Building Bazley's bound for ¹A′, ³A′ and ³A″ in BeHeH⁵⁺ (isosceles triangle with apex angle 120°, R = 1 bohr)

Two electrons move in the continuum around fixed nuclei: Be and He are each a distance R from H, at an angle of 120°, where R = 1. In atomic units Ĥ = h₁ + h₂ + 1/r₁₂, with h = −∇²/2 − 4/r_Be − 1/r_H − 2/r_He. Energies omit the nuclear repulsion, 2/1 + 4/1 + 8/1.732 ≈ 10.619. The point group is Cs, with Be at (0.62, 0, 0), H at (−0.29, −0.40, 0) and He at (−1.10, 0.20, 0). In each of the sectors ¹A′ (totally symmetric), ³A′ and ³A″ (transforming like z), the levels are E₀ ≤ E₁ ≤ …, with each multiplet counted once. Which configurations carry the lower bound on E₀?

Bounds are rounded outwards (lower ones down, upper ones up). Gaps and percentages come from the printed numbers.

The states of h below −1.18 are counted by the eigenvalues above 1 of its Birman–Schwinger kernel. Expanding that in 1950 Sturmians, with a bound on the rest, shows that eigenvalue number 30 is at most 0.976, so there are only 29: 19×a′ + 10×a″. Gaussian orbitals |i⟩ approximate those, and 5×a′ + 2×a″ more, marked °, allow for correlation. Bounds on their residuals prove h ≥ Σ eᵢ|i⟩⟨i| − 1.18(1 − P), where P projects on all 36. These are the main ones used below, with their radius about the centre of charge, their mean inverse distance from each kind of centre (which shows where they sit) and their e:

orbital | √⟨r²⟩ | ⟨1/r_Be⟩ | ⟨1/r_H⟩ | ⟨1/r_He⟩ | e
1a′ | 0.736 | 3.98 | 1.04 | 0.59 | −10.192
2a′ | 1.04 | 0.89 | 1.47 | 1.69 | −5.697
3a′ | 1.20 | 1.01 | 1.26 | 1.02 | −4.178
1a″ | 1.23 | 1.06 | 0.88 | 0.63 | −3.920
4a′ | 1.3 | 1.05 | 0.89 | 1.09 | −3.683
5a′ | 1.7 | 1.09 | 0.62 | 0.47 | −3.404
2a″ | 1.7 | 0.69 | 0.70 | 0.74 | −2.667
7a′ | 2.2 | 0.56 | 0.67 | 0.65 | −2.492
3a″ | 2.0 | 0.59 | 0.60 | 0.50 | −2.259
4a″ | 2.6 | 0.54 | 0.50 | 0.40 | −2.012
11a′ | 3.1 | 0.53 | 0.38 | 0.35 | −1.770
7a″ | 3.3 | 0.40 | 0.40 | 0.41 | −1.489
10a″ | 4.4 | 0.33 | 0.31 | 0.27 | −1.220
21a′° | 1.5 | 1.54 | 1.07 | 1.26 | −0.735
22a′° | 1.7 | 3.70 | 0.80 | 0.55 | −0.629
12a″° | 2.1 | 1.48 | 0.86 | 0.57 | −0.098

Without repulsion a configuration has its bare energy, the sum of its e. A state with an electron outside P is only known to lie above −10.192 − 1.18 = −11.372, a ceiling on every bound from these orbitals. Bazley's projection restores part of the repulsion: by Cauchy–Schwarz, 1/r₁₂ is at least the operator that is (Q r₁₂ Q)⁻¹ on a set Q of configurations and 0 elsewhere, so that replacement lowers every level. A bound is set either by an eigenvalue of the matrix inside Q or by something left outside. Q starts from the lowest configuration. Each later step adds the lowest one outside if that holds the bound down, and otherwise the one that gains most at that step. The first few give a certificate: with their bare energies D on a diagonal and a rounded matrix M ≥ Q r₁₂ Q, completing squares in D + M⁻¹ − x leaves as many negative ones as there are eigenvalues below x. That is done with the exact M⁻¹ and shown rounded, without terms under 0.0005, and rounding M and x can leave it a little below the table's row for the same configurations. The conclusions use each table's last row, and not these short certificates.

¹A′ has 24·25/2 (a′⊗a′) + 12·13/2 (a″⊗a″) = 378 configurations. From above, 256 correlated Gaussians give −18.0438, which leaves 2.3402 to recover from bare (1a′)².

added to Q | its bare energy | bound set by | E₀ ≥ | recovered
(1a′)² | −10.192 − 10.192 = −20.384 | Q's matrix | −18.572 | 77.4%
1a′ 5a′ | −10.192 − 3.404 = −13.596 | Q's matrix | −18.529 | 79.3%
1a′ 22a′° | −10.192 − 0.629 = −10.821 | Q's matrix | −18.477 | 81.5%
1a′ 11a′ | −10.192 − 1.770 = −11.962 | Q's matrix | −18.438 | 83.2%
1a′ 2a′ | −10.192 − 5.697 = −15.889 | Q's matrix | −18.413 | 84.2%
1a′ 7a′ | −10.192 − 2.492 = −12.684 | Q's matrix | −18.403 | 84.7%
1a′ 4a′ | −10.192 − 3.683 = −13.875 | Q's matrix | −18.394 | 85.0%
all 378 |  | Q's matrix | −18.275 | 90.1%

For the first three, with x = −18.482:

rows of M | rows of M⁻¹, to four decimals | diagonal of D + M⁻¹ − x
0.553  −0.141  −0.113 | 1.9193  0.2404  0.2430 | 0.0173
−0.141  1.366  −0.238 | 0.2404  0.7901  0.1908 | 5.6761
−0.113  −0.238  1.128 | 0.2430  0.1908  0.9511 | 8.6121

The quadratic form is about 8.612(v₃ + 0.028v₁ + 0.022v₂)² + 5.672(v₂ + 0.041v₁)² + 0.0007v₁². Outside Q nothing is below 1a′ 2a′ at −15.889, so E₀ ≥ −18.482, against the table's −18.477.

³A′ has 24·23/2 (a′⊗a′) + 12·11/2 (a″⊗a″) = 342 configurations. From above, 256 correlated Gaussians give −15.1293, which leaves 0.7597 to recover from bare 1a′ 2a′.

added to Q | its bare energy | bound set by | E₀ ≥ | recovered
1a′ 2a′ | −10.192 − 5.697 = −15.889 | Q's matrix | −15.209 | 89.5%
1a′ 4a′ | −10.192 − 3.683 = −13.875 | Q's matrix | −15.191 | 91.9%
1a′ 3a′ | −10.192 − 4.178 = −14.370 | Q's matrix | −15.184 | 92.8%
1a′ 7a′ | −10.192 − 2.492 = −12.684 | Q's matrix | −15.179 | 93.5%
2a′ 4a′ | −5.697 − 3.683 = −9.380 | Q's matrix | −15.176 | 93.9%
2a′ 5a′ | −5.697 − 3.404 = −9.101 | Q's matrix | −15.173 | 94.2%
2a′ 21a′° | −5.697 − 0.735 = −6.432 | Q's matrix | −15.171 | 94.5%
all 342 |  | Q's matrix | −15.152 | 97.0%

For the first three, with x = −15.185:

rows of M | rows of M⁻¹, to four decimals | diagonal of D + M⁻¹ − x
1.470  −0.286  −0.213 | 0.7214  0.1374  0.0994 | 0.0174
−0.286  1.403  0.136 | 0.1374  0.7459  −0.0531 | 2.0559
−0.213  0.136  1.358 | 0.0994  −0.0531  0.7573 | 1.5723

The quadratic form is about 2.056(v₂ + 0.067v₁ − 0.026v₃)² + 1.571(v₃ + 0.066v₁)² + 0.0015v₁². Outside Q nothing is below 1a′ 5a′ at −13.596, so E₀ ≥ −15.185, against the table's −15.184.

³A″ has 24·12 (a′⊗a″) = 288 configurations. From above, 256 correlated Gaussians give −13.2040, which leaves 0.9080 to recover from bare 1a′ 1a″.

added to Q | its bare energy | bound set by | E₀ ≥ | recovered
1a′ 1a″ | −10.192 − 3.920 = −14.112 | Q's matrix | −13.312 | 88.1%
1a′ 4a″ | −10.192 − 2.012 = −12.204 | Q's matrix | −13.295 | 90.0%
1a′ 2a″ | −10.192 − 2.667 = −12.859 | Q's matrix | −13.286 | 91.0%
1a′ 12a″° | −10.192 − 0.098 = −10.290 | Q's matrix | −13.278 | 91.9%
1a′ 10a″ | −10.192 − 1.220 = −11.412 | Q's matrix | −13.269 | 92.8%
1a″ 5a′ | −3.920 − 3.404 = −7.324 | Q's matrix | −13.263 | 93.5%
1a′ 7a″ | −10.192 − 1.489 = −11.681 | Q's matrix | −13.261 | 93.7%
all 288 |  | Q's matrix | −13.232 | 96.9%

For the first three, with x = −13.287:

rows of M | rows of M⁻¹, to four decimals | diagonal of D + M⁻¹ − x
1.249  −0.291  −0.247 | 0.8436  0.0959  0.1042 | 0.0186
−0.291  2.397  0.149 | 0.0959  0.4302  −0.0217 | 1.5132
−0.247  0.149  1.862 | 0.1042  −0.0217  0.5526 | 0.9806

The quadratic form is about 1.513(v₂ + 0.063v₁ − 0.014v₃)² + 0.980(v₃ + 0.108v₁)² + 0.0011v₁². Outside Q nothing is below 1a′ 3a″ at −12.451, so E₀ ≥ −13.287, against the table's −13.286.

Taking out of the full Q every configuration with an orbital of one symmetry lowers the bounds by:

orbitals | ¹A′ | ³A′ | ³A″
a′ | 2.109 (to bare (1a′)²) | 0.737 (to bare 1a′ 2a′) | 0.880 (to bare 1a′ 1a″)
a″ | 0.025 | 0.002 | 0.880 (to bare 1a′ 1a″)

The full bounds took 46 s. In the vector that attains each (uncertified), the slack comes from the projected repulsion and from replacing h by e. Those two parts reach from the unrounded bound up to that vector's own true energy, and so need not add up to the gap to the Gaussians' upper bound. That gap is also given relative to the ionization energy (the ion's ground energy, from a separate trial function, less this level's upper bound: −10.181 + 18.043 = 7.862 for ¹A′, −10.181 + 15.129 = 4.948 for ³A′, −10.181 + 13.204 = 3.023 for ³A″).

sector | leading weights | true − projected repulsion | ⟨h₁ + h₂⟩ − bare | gap
¹A′ | (1a′)² 0.987, 1a′ 2a′ 0.0044, 1a′ 5a′ 0.0033 | 2.2473 − 2.0250 = 0.2223 | 0.0323 | 0.2312 (2.9%)
³A′ | 1a′ 2a′ 0.987, 1a′ 4a′ 0.0059, 1a′ 3a′ 0.0056 | 0.7225 − 0.7119 = 0.0106 | 0.0137 | 0.0227 (0.46%)
³A″ | 1a′ 1a″ 0.969, 1a′ 2a″ 0.019, 1a′ 4a″ 0.0086 | 0.8437 − 0.8271 = 0.0166 | 0.0160 | 0.0280 (0.93%)